Klein–Gordon levels of a spinless particle in the Hulthén potential, from both sides

In the continuum in two dimensions (ħ = c = 1, unit mass), (E − V)²ψ = (1 − ∇²)ψ with V = −0.012/(e^(0.01r) − 1). The less singular solution is taken at r = 0. Bound the lowest positive E for |m| = 2, |m| = 3 and |m| = 4. Errors are relative to the binding energy 1 − E.

Bounds are rounded outwards (lower ones down, upper ones up). Errors come from the printed numbers; those marked "under" are worst cases, rounded up.

In each sector, and for any φ(r), completing a square gives 1 − ∇² ≥ M = 1 + φ′ + (2|m| + 1)φ/r − φ². A solution needs (E − V)² ≥ M somewhere, and V ≤ 0, so E ≥ inf L with L = V + √M. From above, a trial energy E < 1 is at or above the level once ⟨(E − V)²⟩ ≥ 1 + ⟨p²⟩ in some state, so any reduced radial function u gives E ≤ ⟨V⟩ + √(1 + ⟨p²⟩ − ⟨V²⟩ + ⟨V⟩²). From a simple start, and with coefficients from convex optimization, each step adds the term that does best and can be rounded and proved in interval arithmetic, with near ties going to the shorter formula. A few of the others, picked by rank, are compared with it, using unrounded and uncertified optima. The tables give L at a few radii, the lower bound's error, and the time to round and prove it. Errors are measured from the middle of a validated node count's interval.

Take |m| = 2. As V ≥ −1.2/r, N = ½ + √(4 − 1.44) ≈ 2.10000 gives E ≥ N/√(N² + 1.44) ≥ 0.8682 (4.8%).
1. With φ = 0.43/r + 0.4875, M = 1.5351/r² + 2.01825/r + 0.76234375 and L ≥ 0.8731, tightest at r ≈ 3.0 and ∞.
2. Adding r e^(−0.2r) removes 86% of the error. That gain would be 98% as large with r/(25 + r²) and 58% with 1/√r. With φ = 0.41/r + 0.4858 + 0.0042r e^(−0.2r), M = 1.4719/r² + 2.030644/r + 0.76399836 + 0.021756e^(−0.2r) − 0.00492072r e^(−0.2r) − 0.00001764r²e^(−0.4r) and L ≥ 0.87404, tightest at r ≈ 1.8 and 5.1.
3. Adding r/(400 + r²) removes 43% of the error. That gain would be 99% as large with r e^(−0.05r) and 14% with r/(0.5 + r). With φ = 0.413/r + 0.4857 + 0.003r e^(−0.2r) + 0.208r/(400 + r²), φ′ + 5φ/r = 1.652/r² + 2.4285/r + 0.0006(30 − r)e^(−0.2r) + 0.832(600 + r²)/(400 + r²)² and L ≥ 0.874106, tightest at r ≈ 2.2 and 6.7.
4. Adding e^(−0.2r) removes 99% of the error. That gain would be 98% as large with r/(20 + r) and 60% with r/√(0.25 + r²). With φ = 0.4003/r + 0.4855 + 0.00135r e^(−0.2r) + 0.35862r/(400 + r²) + 0.010222e^(−0.2r), φ′ + 5φ/r = 1.6012/r² + 2.4275/r + 0.00027(30 − r)e^(−0.2r) + 1.43448(600 + r²)/(400 + r²)² + 0.0020444(25/r − 1)e^(−0.2r) and L ≥ 0.874192, tightest at r ≈ 4.2 and 9.3.
A node count gives 0.87419321 < E < 0.87419322.
step | L(1) | L(2.7) | L(4.7) | L(7.3) | L(10) | error | time
1 | 0.8834 | 0.8732 | 0.8737 | 0.8748 | 0.8756 | 0.87% | 70 ms
2 | 0.87488 | 0.87412 | 0.87406 | 0.87423 | 0.87486 | 0.12% | 0.1 s
3 | 0.87598 | 0.874133 | 0.874155 | 0.874112 | 0.874264 | 0.069% | 0.2 s
4 | 0.8742079 | 0.8741930 | 0.8741922 | 0.8741930 | 0.8741924 | 0.00097% | 0.5 s
u = r^(5/2) e^(−0.59r) has ⟨p²⟩ = 0.3481, ⟨V⟩ ≈ −0.277251 and ⟨V²⟩ ≈ 0.096914, so the root is about 1.152412 and E ≤ 0.87517 (0.78%). u = r^2.1 e^(−0.496r) has ⟨p²⟩ ≈ 0.35145142857, ⟨V⟩ ≈ −0.27748098682 and ⟨V²⟩ ≈ 0.10209365869, so the root is about 1.15167420216 and E ≤ 0.8741932154 (under 5×10⁻⁶%). The Schrödinger level, near 0.8907 with its rest mass, is too high by about 13%.

Take |m| = 3. As V ≥ −1.2/r, N = ½ + √(9 − 1.44) ≈ 3.24955 gives E ≥ N/√(N² + 1.44) ≥ 0.9380 (11%).
1. With φ = 0.38/r + 0.332, M = 2.1356/r² + 2.07168/r + 0.889776 and L ≥ 0.94316, tightest at r ≈ 7.9.
2. Adding r e^(−0.05r) removes 90% of the error. That gain would be 98% as large with r/(400 + r²). With φ = 0.31/r + 0.33 + 0.00175r e^(−0.05r), M = 1.7639/r² + 2.1054/r + 0.8911 + 0.012915e^(−0.05r) − 0.0012425r e^(−0.05r) − 0.0000030625r²e^(−0.1r) and L ≥ 0.943894, tightest at r ≈ 6.7 and 18.
3. Adding r/(25 + r²) removes 86% of the error. That gain would be 97% as large with r/√(100 + r²). With φ = 0.2753/r + 0.33 + 0.00152r e^(−0.05r) + 0.05445r/(25 + r²), φ′ + 7φ/r = 1.6518/r² + 2.31/r + 0.000076(160 − r)e^(−0.05r) + 0.1089(100 + 3r²)/(25 + r²)² and L ≥ 0.943963, tightest at r ≈ 4.5 and 12.
A node count gives 0.943974194 < E < 0.943974195.
step | L(4) | L(6.7) | L(10) | L(15) | L(20) | error | time
1 | 0.94740 | 0.94332 | 0.94340 | 0.94437 | 0.94515 | 1.5% | 70 ms
2 | 0.944574 | 0.943899 | 0.943947 | 0.943908 | 0.943910 | 0.14% | 0.1 s
3 | 0.943965 | 0.943965 | 0.943965 | 0.943971 | 0.944055 | 0.020% | 0.2 s
u = r^(7/2) e^(−0.37r) has ⟨p²⟩ = 0.1369, ⟨V⟩ ≈ −0.1209652 and ⟨V²⟩ ≈ 0.0173113, so the root is about 1.0649983 and E ≤ 0.944034 (0.11%). u = r^3.26 e^(−0.347r) has ⟨p²⟩ ≈ 0.138908756, ⟨V⟩ ≈ −0.121838388 and ⟨V²⟩ ≈ 0.017796526, so the root is about 1.065812752 and E ≤ 0.94397437 (0.00031%).

Take |m| = 4. As V ≥ −1.2/r, N = ½ + √(16 − 1.44) ≈ 4.31576 gives E ≥ N/√(N² + 1.44) ≥ 0.9634 (19%).
1. With φ = 0.5/r + 0.248, M = 3.75/r² + 1.984/r + 0.938496 and L ≥ 0.96863, tightest at r ≈ 14.
2. Adding r e^(−0.05r) removes 92% of the error. That gain would be 98% as large with r/(400 + r²). With φ = 0.264/r + 0.246 + 0.00224r e^(−0.05r), M = 2.042304/r² + 2.084112/r + 0.939484 + 0.02121728e^(−0.05r) − 0.00121408r e^(−0.05r) − 0.0000050176r²e^(−0.1r) and L ≥ 0.969221, tightest at r ≈ 19.
3. Adding r e^(−0.02r) removes 48% of the error. That gain would be 94% as large with r/(2500 + r²). With φ = 0.29/r + 0.246 + 0.0013r e^(−0.05r) + 0.000473r e^(−0.02r), φ′ + 9φ/r = 2.32/r² + 2.214/r + 0.000065(200 − r)e^(−0.05r) + 0.00000946(500 − r)e^(−0.02r) and L ≥ 0.969245, tightest at r ≈ 11 and 22.
A node count gives 0.969271466 < E < 0.969271467.
step | L(7) | L(12) | L(17) | L(24) | L(30) | error | time
1 | 0.97400 | 0.96883 | 0.96877 | 0.96950 | 0.97009 | 2.1% | 60 ms
2 | 0.969285 | 0.969258 | 0.969228 | 0.969279 | 0.969496 | 0.16% | 0.2 s
3 | 0.969616 | 0.969248 | 0.969258 | 0.969248 | 0.969301 | 0.086% | 0.2 s
u = r^(9/2) e^(−0.28r) has ⟨p²⟩ = 49/625 = 0.0784, ⟨V⟩ ≈ −0.06884511 and ⟨V²⟩ ≈ 0.00543388, so the root is about 1.03812609 and E ≤ 0.9692810 (0.031%). u = r^4.31 e^(−0.267r) has ⟨p²⟩ ≈ 0.0777310622, ⟨V⟩ ≈ −0.0685187672 and ⟨V²⟩ ≈ 0.0054172751, so the root is about 1.0377902527 and E ≤ 0.969271486 (0.000063%).

Without the node counts, the best bounds above put the steps from one of these levels to the next between 0.069769 and 0.069783, and between 0.025270 and 0.025309.